A few dressed operators in place of all of T1 and T2: one As=O bond and two lone pairs of the molecule O=[As]O

The molecule AsHO₂ (SMILES O=[As]O, with its heavy atoms numbered from the left). It lies in the xy plane. Bond lengths in Å: O1–As 1.57. We keep 8 electrons in 6 localized RHF/def2-SVP orbitals, and freeze the other 42. Filled in the mean field: 1 = σ(O1–As), 2 = sp(O1), 3 = p(O1), 4 = πz(O1–As). Empty: 5 = πz*(O1–As), 6 = σ*(O1–As).

H = Σ h_pq E_pq + ½ Σ (pq|rs)(E_pq E_rs − δ_qr E_ps), where E_pq = a_p†a_q + b_p†b_q, and a and b annihilate up and down electrons. Our bounds are for this finite model, defined by these rounded integrals, with h_pq = h_qp, (pq|rs) = (qp|rs) = (rs|pq) and all others zero. Repulsion integrals under 4 were replaced by their mean field. All energies are in millihartree.
h11 = −5336, h22 = −5162, h33 = −4808, h44 = −4444, h55 = −2857, h66 = −3107, h12 = −392, h13 = 8, h16 = −930, h26 = 34, h36 = 157, h45 = −1020
(11|11) = 828, (11|22) = 556, (11|33) = 648, (11|44) = 604, (11|55) = 411, (11|66) = 541, (22|22) = 866, (22|33) = 676, (22|44) = 596, (22|55) = 367, (22|66) = 412, (33|33) = 705, (33|44) = 576, (33|55) = 372, (33|66) = 452, (44|44) = 580, (44|55) = 390, (44|66) = 436, (55|55) = 377, (55|66) = 368, (66|66) = 441
(12|12) = 14, (13|13) = 78, (14|14) = 75, (15|15) = 15, (16|16) = 116, (23|23) = 93, (24|24) = 72, (25|25) = 32, (26|26) = 22, (34|34) = 29, (35|35) = 9, (36|36) = 25, (45|45) = 108, (46|46) = 25, (56|56) = 27
(11|12) = 19, (11|16) = 156, (11|26) = 29, (11|36) = −16, (11|45) = 123, (22|12) = 18, (22|16) = 143, (22|26) = −56, (22|36) = −34, (22|45) = 198, (33|12) = 39, (33|16) = 149, (33|36) = −29, (33|45) = 158, (44|12) = 30, (44|16) = 113, (44|26) = 4, (44|36) = −19, (44|45) = 140, (55|12) = 5, (55|16) = 21, (55|26) = 17, (55|45) = 16, (66|12) = 4, (66|13) = −18, (66|16) = 58, (66|23) = −6, (66|26) = 23, (66|45) = 46
(12|16) = 20, (12|26) = 5, (12|36) = −4, (12|45) = 22, (13|23) = 51, (13|26) = −6, (13|36) = 22, (14|15) = 18, (14|24) = 41, (14|25) = 30, (14|46) = 9, (14|56) = 33, (15|24) = 19, (15|25) = 10, (15|46) = 17, (16|26) = −9, (16|36) = −19, (16|45) = 84, (23|26) = −10, (23|36) = 14, (24|25) = 47, (24|46) = 10, (24|56) = 11, (25|56) = 12, (26|45) = −14, (34|35) = 13, (36|45) = −15, (46|56) = −5

Can we bound the energy E of the lowest singlet to within 0.1 with a few well-chosen sums of cubic operators? The variational 2-RDM (two-electron reduced density matrix) lower bound, or bootstrap, is a semidefinite program. Its unknowns are the one- and two-body moments (expectation values), and it minimizes ⟨H⟩ under conditions that the true state meets. The moments that it finds, the minimizer, need not be those of any state. They can be taken real, and averaged over spin rotations and the changes of orbitals' signs that leave H unchanged. We start with the sum rules ⟨N⟩ = 8, ⟨E_pq N⟩ = 8⟨E_pq⟩ and ⟨S²⟩ = 0, and with ⟨O†O⟩ ≥ 0 for every O that removes two electrons (the P condition), adds two (Q) or moves one (G). The three-index conditions T1 and T2 are large, so we impose them only on a few chosen operators, such as eigenvectors of their matrices at the current minimizer. Each can give a separate inequality, or a row of a small matrix, which covers their combinations too. At each step we try further conditions, shortlist them by their results, and from that list keep the cheapest that meets the target, or else the cheapest that gains at least two thirds as much as the best.

For orbital 1, say, α1 = a1†a1, β1 = b1†b1, α1′ = 1 − α1, n1 = E11, m1 = 2 − n1, S1 is its spin, and z1 and d1 project on zero and double occupation. A configuration lists the number of electrons in each orbital. The upper bound comes from a trial state, here the lowest singlet eigenvector, at −22660.774. Its main configurations, with their weights rounded down, are 222200 95.3%, 222020 2.2%, 122111 0.91%, 222110 0.74%, 022202 0.23%, 212111 0.14%. Numbers are computed in floating point unless they are called proved. Proved bounds are rounded outwards. Unproved energies and gains can be off by 1 in their last digit, as we round them so that they add up. Working uses the printed numbers, an expectation value given without working uses the unrounded moments, and a 0 may be a small number rounded.

Step 1. P, Q and G give −22661.777, which leaves a gap of 1.003. We show a few of the moments, rounded, in units of 10⁻⁴. We mostly pick ones that differ a lot from the trial state's, or that a test below depends on.
moment | meaning | trial state | minimizer
d5 | πz*(O1–As) doubly occupied | 238 | 258
m4 | holes in πz(O1–As) | 665 | 698
n5 | electrons in πz*(O1–As) | 664 | 704
m4n5 | holes in πz(O1–As) times electrons in πz*(O1–As) | 1127 | 1209
E61² | a pair from σ(O1–As) to σ*(O1–As) | −963 | −1049
E54m4 | an electron from πz(O1–As) to πz*(O1–As), times holes in πz(O1–As) | 220 | 248
E51E64 | electrons from σ(O1–As) to πz*(O1–As) and from πz(O1–As) to σ*(O1–As) | 367 | 277
Against the trial state, the minimizer changes the terms of H that move no electrons by +2.65. Among the others, it saves most on moving a pair from σ(O1–As) to σ*(O1–As) (−1.00), then two electrons from σ(O1–As) and πz(O1–As) to πz*(O1–As) and σ*(O1–As) (−0.88), then an electron from πz(O1–As) to πz*(O1–As) (−0.85).

Erdahl's T1 condition is ⟨O†O + OO†⟩ ≥ 0 for any sum O of products of three annihilators. The three-body terms cancel. T2 is like T1, but for products of a creator followed by two annihilators.
We count one eigenvector for each spin multiplet, and mark the quartets with a star. T1's lowest eigenvalues are −14, −11, −6.7, −5.2, −4.2, −2.4, −2.2. T2's lowest eigenvalues are −26, −26, −22, −20, −17, −15, −15*. The lowest eigenvector of T2 begins 0.50 a4†a5b4 − 0.40 b5†b5b4 − 0.36 a5†b5a4 + 0.26 b4†b5b4 − 0.24 a4†b5a4. These terms carry 66% of its weight, and on their own give ⟨O†O + OO†⟩ = 150, so the small terms are what makes it negative.

To find the numbered tests, we scan thousands of simple three-index inequalities at the minimizer, and pick a few that it breaks, favouring short ones with a large estimated gain.

(1) This tests the amplitude for moving an electron from πz(O1–As) to πz*(O1–As) with the T2 operators u = E15a4, v = E14a4 and w = E65a4, writing (u,v) for ⟨u†v + vu†⟩.
(u,u) = ⟨m4 − ½ m1m4 + ½ m1n5 − ½ m4n5 − 2 S1·S5⟩ = 698 − ½(118) + ½(118) − ½(1209) − 2(21) = 51.5
(v,v) = ⟨½ m1 + z4 − ½ m1m4⟩ = ½(161) + 256 − ½(118) = 277.5
(w,w) = ⟨n5 − ½ m4n5 + ½ m4n6 − ½ n5n6 − 2 S5·S6⟩ = 704 − ½(1209) + ½(152) − ½(155) − 2(−34) = 166
(u,v) = ⟨−½ E54m4 + ½ E51E14⟩ = −½(248) + ½(34) = −107
(u,w) = ⟨½ E61m4 + E51E65⟩ = ½(204) + (−85) = 17
(v,w) = ⟨½ E41E65⟩ = ½(−321) = −160.5
For O = 6u + 4v + 3w, (O,O) = 36(51.5) + 16(277.5) + 9(166) + 48(−107) + 36(17) + 24(−160.5) = −588, which is impossible. The trial state gives 849.

T2′ extends T2 by letting each of its two squares add its own single annihilators, on any of the same orbitals, to O. Three sets in braces give the orbitals for each of O's three factors. Eigenvectors halfway to the trial state are taken at the mean of its moments and the minimizer's. Hastings's perturbative operators are [T, a_p] for empty p and [T†, a_p] for filled p, where T = ½ Σ (pi|qj) E_pi E_qj/(ε_i + ε_j − ε_p − ε_q), over filled i, j and empty p, q, has the double excitations of first-order perturbation theory, and ε is the diagonal of the Fock matrix.
A condition's cost is its number of Lagrange multipliers: one for an equation or inequality, and r(r + 1)/2 for each spin block with r rows, which makes 2034 for P, Q and G. Its gain is the rise in the bound when we add it and solve again.
condition | cost | gain
lowest T1 eigenvector | 1 | 0.102
lowest T2 eigenvector | 1 | 0.140
5 lowest T1 eigenvectors as separate inequalities | 5 | 0.194
5 lowest T2 eigenvectors as separate inequalities | 5 | 0.177
(1) with any coefficients | 6 | 0.023
5 lowest T1 eigenvectors as one matrix | 15 | 0.243
5 lowest T1 eigenvectors halfway to the trial state as one matrix | 15 | 0.282
5 lowest T2 eigenvectors as one matrix | 15 | 0.181
10 lowest T2 eigenvectors as one matrix | 39 | 0.350
T1 on {4}{4,5}{1,2,3,6} | 88 | 0.089
T2′ on the commutators [H, a_p] | 171 | 0.000
T2′ on the perturbative operators | 171 | 0.003
We keep the 5 lowest T1 eigenvectors halfway to the trial state as one matrix, and the gap falls to 0.721.

Step 2. The unit is now 10⁻⁵.
moment | meaning | trial state | minimizer
n5 | electrons in πz*(O1–As) | 6641 | 6873
z2 | sp(O1) empty | 41 | 53
m4n5 | holes in πz(O1–As) times electrons in πz*(O1–As) | 11270 | 11697
E21 | an electron from σ(O1–As) to sp(O1) | 563 | 610
E54² | a pair from πz(O1–As) to πz*(O1–As) | −29526 | −30299

T1's lowest eigenvalues are −34, −23, −21, −15, −13, −11, −9.5. T2's lowest eigenvalues are −84, −84, −74, −65, −58, −55, −54.

(2) This tests the amplitude for moving an electron from σ(O1–As) to sp(O1) with the T2 operators u = b2†a2b3, v = b1†a2b3 and w = a3†a1a2.
(u,u) = ⟨α2β2′β3 + α2′β2β3′⟩ = ⟨½ m2 − z2 − ⅔ S2·S3⟩ = ½(324) − 53 − ⅔(0) = 109
(v,v) = ⟨β1′α2β3 + β1α2′β3′⟩ = ⟨½ m1 − ¼ m1m2 − ¼ m1m3 + ¼ m2m3 + ⅓ S1·S2 − ⅓ S1·S3 − ⅓ S2·S3⟩ = ½(1587) − ¼(59) − ¼(52) + ¼(9) + ⅓(−24) − ⅓(−15) − ⅓(0) = 765
(w,w) = ⟨α1α2α3′ + α1′α2′α3⟩ = ⟨½ m3 + ¼ m1m2 − ¼ m1m3 − ¼ m2m3 + ⅓ S1·S2 − ⅓ S1·S3 − ⅓ S2·S3⟩ = ½(202) + ¼(59) − ¼(52) − ¼(9) + ⅓(−24) − ⅓(−15) − ⅓(0) = 97.5
(u,v) = ⟨−b2†b1 + b2†b1α2′ + b2†b1β3′⟩ = ⟨−½ E21 + ½ m2E21 + ⅙ E21m3 + ⅙ E23E31⟩ = −½(610) + ½(37) + ⅙(−6) + ⅙(−18) = −290.5
(u,w) = ⟨−a3†b3†b2a1⟩ = ⟨−½ E31E32⟩ = −½(−56) = 28
(v,w) = ⟨−a3†b3†b1a1⟩ = ⟨−½ E31²⟩ = −½(223) = −111.5
For O = 5u + 2v + w, (O,O) = 25(109) + 4(765) + 97.5 + 20(−290.5) + 10(28) + 4(−111.5) = −93.5, which is impossible. The trial state gives 146.

condition | cost | gain
lowest T2 eigenvector | 1 | 0.062
5 lowest T1 eigenvectors as separate inequalities | 5 | 0.044
5 lowest T2 eigenvectors as separate inequalities | 5 | 0.200
(2) with any coefficients | 6 | 0.005
5 lowest T1 eigenvectors as one matrix | 15 | 0.070
5 lowest T1 eigenvectors halfway to the trial state as one matrix | 15 | 0.074
5 lowest T2 eigenvectors as one matrix | 15 | 0.227
5 lowest T2 eigenvectors halfway to the trial state as one matrix | 15 | 0.253
T1 on {5}{4,5}{1,3,6} | 51 | 0.002
5 lowest T1 eigenvectors in one matrix with those kept | 55 | 0.088
We keep the 5 lowest T2 eigenvectors as separate inequalities, and the gap falls to 0.521.

Step 3.
moment | meaning | trial state | minimizer
m2 | holes in sp(O1) | 282 | 314
m4 | holes in πz(O1–As) | 6652 | 6576
S4·S6 | spin correlation of πz(O1–As) and σ*(O1–As) | 212 | 238
E61² | a pair from σ(O1–As) to σ*(O1–As) | −9630 | −10003
E61E54 | electrons from σ(O1–As) to σ*(O1–As) and from πz(O1–As) to πz*(O1–As) | −17582 | −17975

T1's lowest eigenvalues are −25, −19, −13, −13, −7.6, −5.7, −3.1. T2's lowest eigenvalues are −54, −50, −50, −42, −36, −35*, −34. The lowest eigenvector of T2 begins 0.30 b6†b6b1 + 0.26 b5†b6b4 − 0.26 a5†b5a1 + 0.26 a1†b1a1 + 0.25 b1†b5b4. These terms carry 36% of its weight, and on their own give ⟨O†O + OO†⟩ = 7163.

(3) This tests the spins and occupations of πz(O1–As), πz*(O1–As) and σ*(O1–As) with the T2 operators u = b4†a4a5, v = b6†a5a6 and w = b3†a3a5.
(u,u) = ⟨α4β4′α5 + α4′β4α5′⟩ = ⟨½ m4 − z4 + ⅔ S4·S5⟩ = ½(6576) − 2340 + ⅔(−1333) ≈ 59
(v,v) = ⟨α5α6β6′ + α5′α6′β6⟩ = ⟨½ n6 − d6 + ⅔ S5·S6⟩ = ½(2034) − 409 + ⅔(−315) = 398
(w,w) = ⟨α3β3′α5 + α3′β3α5′⟩ = ⟨½ m3 − z3 + ⅔ S3·S5⟩ = ½(182) − 43 + ⅔(−1) ≈ 47
(u,v) = ⟨a4†b6†b4a6⟩ = ⟨−⅔ S4·S6⟩ = −⅔(238) ≈ −159
(u,w) = ⟨−a3†b4†b3a4⟩ = ⟨⅔ S3·S4⟩ = ⅔(1) ≈ 0.7
(v,w) = ⟨a3†b6†b3a6⟩ = ⟨−⅔ S3·S6⟩ = −⅔(−53) ≈ 35
For O = 7u + 3v − 2w, (O,O) = 49(59) + 9(398) + 4(47) + 42(−159) − 28(0.7) − 12(35) ≈ −457, which is impossible. The trial state gives 488.

To search for good orbitals for a type of condition, we estimate the gains of many choices, solve with up to three of the most promising, and list the best. Other candidates may just take the orbitals of a numbered test. In all we solve with 12 conditions, and list 11.
condition | cost | gain
5 lowest T1 eigenvectors as separate inequalities | 5 | 0.060
5 lowest T2 eigenvectors as separate inequalities | 5 | 0.095
(3) with any coefficients | 6 | 0.003
5 lowest T1 eigenvectors as one matrix | 15 | 0.060
5 lowest T1 eigenvectors halfway to the trial state as one matrix | 15 | 0.071
5 lowest T2 eigenvectors as one matrix | 15 | 0.121
5 lowest T2 eigenvectors halfway to the trial state as one matrix | 15 | 0.130
5 lowest T1 eigenvectors in one matrix with those kept | 55 | 0.072
5 lowest T2 eigenvectors in one matrix with those kept | 55 | 0.170
T1 on {4,5}{4,5}{1,5,6} | 58 | 0.007
T2′ on the commutators [H, a_p] | 171 | 0.000
We keep the 5 lowest T2 eigenvectors halfway to the trial state as one matrix, and the gap falls to 0.391.

Step 4. The unit is now 10⁻⁴.
moment | meaning | trial state | minimizer
m4 | holes in πz(O1–As) | 665 | 642
n5 | electrons in πz*(O1–As) | 664 | 646
m4n5 | holes in πz(O1–As) times electrons in πz*(O1–As) | 1127 | 1087
E61² | a pair from σ(O1–As) to σ*(O1–As) | −963 | −997
E61E54 | electrons from σ(O1–As) to σ*(O1–As) and from πz(O1–As) to πz*(O1–As) | −1758 | −1776
Against the trial state, the minimizer changes the terms of H that move no electrons by −0.13. Among the others, it saves most on moving a pair from σ(O1–As) to σ*(O1–As) (−0.39), then two electrons from σ(O1–As) and πz(O1–As) to πz*(O1–As) and σ*(O1–As) (−0.32), then an electron from σ(O1–As) to sp(O1) (−0.22).

T1's lowest eigenvalues are −1.9, −1.6, −1.2, −1.1, −0.8, −0.6, −0.2. T2's lowest eigenvalues are −5.0, −4.0, −3.5, −3.0, −2.4, −2.4, −2.1. The lowest eigenvector of T2 begins 0.43 b6†b6b1 + 0.27 a6†a6b1 + 0.25 b5†b6b4 + 0.20 b3†b6b1 − 0.19 b6†b6b2. These terms carry 40% of its weight, and on their own give ⟨O†O + OO†⟩ = 90.

condition | cost | gain
lowest T1 eigenvector | 1 | 0.013
lowest T2 eigenvector | 1 | 0.049
5 lowest T1 eigenvectors as separate inequalities | 5 | 0.037
5 lowest T2 eigenvectors as separate inequalities | 5 | 0.061
5 lowest T1 eigenvectors as one matrix | 15 | 0.040
5 lowest T2 eigenvectors as one matrix | 15 | 0.090
5 lowest T1 eigenvectors in one matrix with those kept | 55 | 0.049
5 lowest T2 eigenvectors in one matrix with those kept | 120 | 0.137
We keep the 5 lowest T2 eigenvectors in one matrix with those kept, and the gap falls to 0.254.

Step 5.
moment | meaning | trial state | minimizer
m4 | holes in πz(O1–As) | 665 | 726
n5 | electrons in πz*(O1–As) | 664 | 721
m4n5 | holes in πz(O1–As) times electrons in πz*(O1–As) | 1127 | 1225
E54 | an electron from πz(O1–As) to πz*(O1–As) | −959 | −1043
E54² | a pair from πz(O1–As) to πz*(O1–As) | −2953 | −3076

T1's lowest eigenvalues are −1.3, −1.1, −0.8, −0.6, −0.5, −0.4, −0.4. T2's lowest eigenvalues are −2.4, −2.1, −2.0, −1.9, −1.8, −1.7, −1.6. The lowest eigenvector of T2 begins 0.29 a5†a6b3 + 0.28 a5†b5a5 + 0.28 a6†a6b5 + 0.24 b5†b6b3 − 0.24 a6†b6a5. These terms carry 36% of its weight, and on their own give ⟨O†O + OO†⟩ = 55.

condition | cost | gain
5 lowest T1 eigenvectors as separate inequalities | 5 | 0.010
5 lowest T2 eigenvectors as separate inequalities | 5 | 0.023
5 lowest T1 eigenvectors as one matrix | 15 | 0.015
5 lowest T2 eigenvectors as one matrix | 15 | 0.024
7 lowest T1 eigenvectors as one matrix | 28 | 0.020
10 lowest T2 eigenvectors as one matrix | 39 | 0.047
5 lowest T1 eigenvectors in one matrix with those kept | 55 | 0.021
5 lowest T2 eigenvectors in one matrix with those kept | 210 | 0.043
We keep the 10 lowest T2 eigenvectors as one matrix, and the gap falls to 0.207.

Step 6. The unit is now 10⁻⁶.
moment | meaning | trial state | minimizer
m4 | holes in πz(O1–As) | 66520 | 67156
n5 | electrons in πz*(O1–As) | 66412 | 66986
z2 | sp(O1) empty | 412 | 455
E21 | an electron from σ(O1–As) to sp(O1) | 5631 | 5858
E54² | a pair from πz(O1–As) to πz*(O1–As) | −295260 | −296947

T1's lowest eigenvalues are −84, −74, −57, −48, −32, −11, −10. T2's lowest eigenvalues are −144, −135, −118, −111, −110, −105, −102*. The lowest eigenvector of T2 begins 0.34 a1†a5b1 + 0.29 a5†b5a5 − 0.27 a1†b5a1 − 0.19 b4†b6b2 + 0.17 a1†a4b2. These terms carry 34% of its weight, and on their own give ⟨O†O + OO†⟩ = 70506.

(4) This tests the amplitude for moving an electron from σ(O1–As) to sp(O1) with the T2 operators u = b2†a1a2, v = b1†a1a2 and w = b6†a2a6.
(u,u) = ⟨α1α2β2′ + α1′α2′β2⟩ = ⟨½ m2 − z2 + ⅔ S1·S2⟩ = 838
(v,v) = ⟨α1β1′α2 + α1′β1α2′⟩ = ⟨½ m1 − z1 + ⅔ S1·S2⟩ = 4906
(w,w) = ⟨α2α6β6′ + α2′α6′β6⟩ = ⟨½ n6 − d6 + ⅔ S2·S6⟩ = 5241
(u,v) = ⟨−b2†b1 + b2†b1α1′ + b2†b1α2′⟩ = ⟨−½ E21 + ½ m2E21 + ½ E21m1⟩ = −2043
(u,w) = ⟨a6†b2†b6a1⟩ = ⟨⅙ E21n6 + ⅓ E61E26⟩ = −1840
(v,w) = ⟨a1†b6†b1a6⟩ = ⟨−⅔ S1·S6⟩ = 4186
For O = 19u + 7v + w, (O,O) = 361(838) + 49(4906) + 5241 + 266(−2043) + 38(−1840) + 14(4186) = −6601, which is impossible. The trial state gives 5815. Mixing in 6601/12416 ≈ 53% of the trial state would repair it, so alone it can close at most that much of the gap.

condition | cost | gain
lowest T2 eigenvector | 1 | 0.009
(4) alone | 1 | 0.002
5 lowest T1 eigenvectors as separate inequalities | 5 | 0.007
5 lowest T2 eigenvectors as separate inequalities | 5 | 0.023
7 lowest T1 eigenvectors as separate inequalities | 7 | 0.007
5 lowest T1 eigenvectors as one matrix | 15 | 0.010
5 lowest T2 eigenvectors as one matrix | 15 | 0.026
5 lowest T1 eigenvectors in one matrix with those kept | 55 | 0.012
5 lowest T2 eigenvectors in one matrix with those kept | 409 | 0.062
We keep the 5 lowest T2 eigenvectors in one matrix with those kept, and the gap falls to 0.145.

We stop here, at our limit of six steps.

These six additions cost 603, and fall short of the target. Leaving out each addition in turn would lose 0.006, 0.000, 0.000, 0.000, 0.000 and 0.062. For comparison, P, Q and G would leave 0.566 with all of T1 at a cost of 2695, or 0.014 with all of T2′ at a cost of 30201.

For the conditions that we kept, the Lagrange multipliers write H as a constant plus terms with nonnegative expectation values (a sum-of-squares certificate, too long to print). Rounding them and the trial state, checking in exact arithmetic and rounding the result outwards proves −22660.920 ≤ E ≤ −22660.774.
Evaluating the certificate in the trial state shows where the remaining gap is, rounded so as to add up: 0.001 in P, 0.023 in Q, 0.040 in G, 0.004 in step 1's addition, 0.001 in step 5's addition and 0.076 in step 6's addition. The other conditions have under 0.001 each.